Weighted cluster bounds for the two-orbital Kanamori model on the ladder with unequal legs at n = 2

Spin-½ electrons move on an infinite one-dimensional lattice with sites A and B in each cell. Each site i also has a second orbital, labelled i′. Each cell's bonds, with the far end's cell offset in brackets, are of three types:
  α (one leg): A–A(1), with t = 1, t′ = 1
  β (the other leg): B–B(1), with t = 0.5, t′ = 0.5
  γ (rungs): A–B, with t = 0.25, t′ = 0.25
Each site has three bonds.

  H = Σ_bonds [−t T_ij − t′ T_i′j′] + Σ_sites [(U/2) q_i² + (U₂/2) q_i′² + U′ q_i q_i′ − J_H(2 S_i·S_i′ + (1/2) q_i q_i′ − P_ii′)],

with T_ij = Σ_σ (c†_iσ c_jσ + h.c.), q_i = n_i − 1, S_i the spin at i and P_ij = c†_i↑ c†_i↓ c_j↓ c_j↑ + h.c. Here U = 4, U₂ = 4, U′ = 2 and J_H = 1. There are n = 2 electrons per site, or 4 per cell, and e is the ground-state energy per site. How well do clusters of 2 to 4 sites bound e from below?

Bounds are rounded outwards (lower ones down, upper ones up), and levels are rounded down unless marked “about”. Unless stated otherwise, gaps and percentages come from the printed numbers.

Single bonds. Sharing each site's terms equally among its bonds writes H as a sum of two-site operators h.
  α, 1 per cell (1 = A, 2 = A): h = −(T_12 + T_1′2′) + (2/3)(q_1² + q_1′² + q_2² + q_2′²) + 0.5(q_1 q_1′ + q_2 q_2′) − (2/3)(S_1·S_1′ + S_2·S_2′) + (1/3)(P_11′ + P_22′). With N = 0 to 8 electrons the lowest levels are 11/3, 1.5, 1.5 − (1/6)√145 ≥ −0.5070, −1.8125, −2.9524, −1.8125, 1.5 − (1/6)√145 ≥ −0.5070, 1.5 and 11/3.
  β, 1 per cell (1 = B, 2 = B): h = −0.5(T_12 + T_1′2′) + (2/3)(q_1² + q_1′² + q_2² + q_2′²) + 0.5(q_1 q_1′ + q_2 q_2′) − (2/3)(S_1·S_1′ + S_2·S_2′) + (1/3)(P_11′ + P_22′). The levels are 11/3, 2, 1.5 − (1/6)√37 ≥ 0.4862, −0.4286, −1.1997, −0.4286, 1.5 − (1/6)√37 ≥ 0.4862, 2 and 11/3.
  γ, 1 per cell (1 = A, 2 = B): h = −0.25(T_12 + T_1′2′) + (2/3)(q_1² + q_1′² + q_2² + q_2′²) + 0.5(q_1 q_1′ + q_2 q_2′) − (2/3)(S_1·S_1′ + S_2·S_2′) + (1/3)(P_11′ + P_22′). The levels are 11/3, 2.25, 1.5 − (1/6)√10 ≥ 0.9729, 0.1630, −0.5629, 0.1630, 1.5 − (1/6)√10 ≥ 0.9729, 2.25 and 11/3.
The minima add, so e ≥ [−2.9524 − 1.1997 − 0.5629]/2 = −2.3575.

Upper bounds come from trial states. Uncorrelated sites, filled at random so as to minimize just the on-site terms, have energy −0.5. A Hartree–Fock state in a doubled cell (local spins up to 0.48 per orbital, hardly any net spin) gives e ≤ −1.0041. Matrix-product states of bond dimension 16, 40 and 100 give e ≤ −0.9756, −1.0369 and −1.0659. A gap is the distance from a lower bound to −1.0659, relative to the energy −0.5 + 1.0659 = 0.5659 gained over the uncorrelated sites.

Anderson's clusters. Averaging a ground state over the lattice's symmetries keeps its energy and gives equivalent terms equal means. So if a cluster operator h has the same total coefficient, for each type of term, as one cell of H, then 2e = ⟨h⟩, which is at least the lowest level λ of h over all sectors of particle number and Sᶻ. Particle–hole symmetry makes a chemical potential unnecessary. A cluster's means refer to the lowest state of h, or to a mixture if there are several. Several clusters (I, II, …) may share h, and then their λ add. In equal sharing, each of them counts once for every symmetric copy that it has per cell. The table gives the lower bound on e when each total is shared equally, and when the shares are optimized. Sites are named by position, so B1 is site B of cell 1.
row | sites | shape | bonds | largest sector | equal weights | optimized | gap | seconds
(a) | A0 B0 A1; B0 B1 B2 | path; path | 1α 1γ; 2β | 400 | −1.8772 | −1.7455 | 120% | 2
(b) | A0 B0 A1 B1 | 4-ring | 1α 1β 2γ | 4900 | −1.8691 | −1.8691 | 142% | 5
Optimized, (a) with 3 sites beats every equal-weight row.

Number the sites as listed, from 1. Row (a) has bonds α 13, γ 12 in I and β 12 23 in II. In its certificate, h is the sum over rows of the coefficient times the average of the operators.
operators | equal share | mean at equal shares (uncertified) | optimized coefficient, rounded
q_i² on A, total 2:
  I: q_1² | 1/2 | 0.28 | 1.36
  I: q_3² | 1/2 | 0.27 | 0.64
q_i′² on A, total 2:
  I: q_1′² | 1/2 | 0.28 | 1.36
  I: q_3′² | 1/2 | 0.27 | 0.64
q_i q_i′ on A, total 1.5:
  I: q_1 q_1′ | 1/2 | −0.04 | 0.93
  I: q_3 q_3′ | 1/2 | −0.04 | 0.57
S_i·S_i′ on A, total −2:
  I: S_1·S_1′ | 1/2 | 0.09 | −1.53
  I: S_3·S_3′ | 1/2 | 0.09 | −0.47
P_ii′ on A, total 1:
  I: P_11′ | 1/2 | −0.02 | 0.64
  I: P_33′ | 1/2 | −0.02 | 0.36
q_i² on B, total 2:
  I: q_2² | 2/5 | 0.01 | 0
  II: q_1², q_3² | 2/5 | 0.13 | 0.21
  II: q_2² | 1/5 | 0.22 | 1.79
q_i′² on B, total 2:
  I: q_2′² | 2/5 | 0.01 | 0
  II: q_1′², q_3′² | 2/5 | 0.13 | 0.21
  II: q_2′² | 1/5 | 0.22 | 1.79
q_i q_i′ on B, total 1.5:
  I: q_2 q_2′ | 2/5 | −0.0001 | 0
  II: q_1 q_1′, q_3 q_3′ | 2/5 | −0.01 | 0.21
  II: q_2 q_2′ | 1/5 | −0.02 | 1.29
S_i·S_i′ on B, total −2:
  I: S_2·S_2′ | 2/5 | 0.24 | 0
  II: S_1·S_1′, S_3·S_3′ | 2/5 | 0.18 | −0.11
  II: S_2·S_2′ | 1/5 | 0.13 | −1.89
P_ii′ on B, total 1:
  I: P_22′ | 2/5 | −0.00008 | 0
  II: P_11′, P_33′ | 2/5 | −0.01 | 0.12
  II: P_22′ | 1/5 | −0.01 | 0.88
The terms that leave no choice add −T_13 − T_1′3′ − 0.25 T_12 − 0.25 T_1′2′ on I; −0.5(T_12 + T_23)/2 − 0.5(T_1′2′ + T_2′3′)/2 on II.
With 0, 1, 2, … electrons the lowest levels are about 5.50, 2.60, 0.0004, −1.47, −2.708, −2.710, −2.712, −2.710, −2.708, −1.47, 0.0004, 2.60, 5.50 on I; 5.50, 2.38, 0.04, −0.27, −0.56, −0.68, −0.779, −0.68, −0.56, −0.27, 0.04, 2.38, 5.50 on II. The proved minima give e ≥ [−2.7116 − 0.7795]/2 ≥ −1.7456. Keeping more decimals of the minima gives −1.7455. Equal weights let ⟨q_2′²⟩ in II exceed ⟨q_2′²⟩ in I by 0.21, and the optimum brings both to about 0.06.

Reweighting (a) gains 0.1317, or 16% of its gap at equal weights. By the unrounded bounds of separate runs, reweighting only q_i² with q_i′² gives 65% of that gain, only S_i·S_i′ gives 41%, only q_i q_i′ gives 3% and only P_ii′ gives 1%. Reweighting all but q_i² with q_i′² gives 42%, all but S_i·S_i′ gives 93%, all but q_i q_i′ gives 91% and all but P_ii′ gives 97%.

The gap 0.6796 of (a) splits among the terms of H by the difference of their uncertified means:
term | coefficient per site | mean in the bound | in the best trial state | part of the gap
T_ij on α bonds | −0.5 | 1.6986 | 0.8066 | 0.4460
T_i′j′ on α bonds | −0.5 | 1.6986 | 0.8053 | 0.4467
T_ij on β bonds | −0.25 | 0.5848 | 0.3954 | 0.0474
T_i′j′ on β bonds | −0.25 | 0.5848 | 0.3958 | 0.0473
T_ij on γ bonds | −0.125 | 0.3744 | 0.1474 | 0.0284
T_i′j′ on γ bonds | −0.125 | 0.3744 | 0.1467 | 0.0285
q_i² on A | 1 | 0.2829 | 0.1517 | −0.1312
q_i′² on A | 1 | 0.2829 | 0.1514 | −0.1315
q_i q_i′ on A | 0.75 | −0.0415 | −0.0123 | 0.0219
S_i·S_i′ on A | −1 | 0.0863 | 0.1668 | −0.0805
q_i² on B | 1 | 0.0620 | 0.0403 | −0.0217
q_i′² on B | 1 | 0.0620 | 0.0404 | −0.0216
S_i·S_i′ on B | −1 | 0.2163 | 0.2292 | −0.0129
Three smaller terms, not listed, make up 0.0129. These approximate parts add up to 0.6797.

Result: −1.7455 ≤ e ≤ −1.0659, a gap of 120%. The lower bound comes from row (a), as worked above. The best mean-field energy found, −1.0041, is too high by 0.0618 to 0.7414.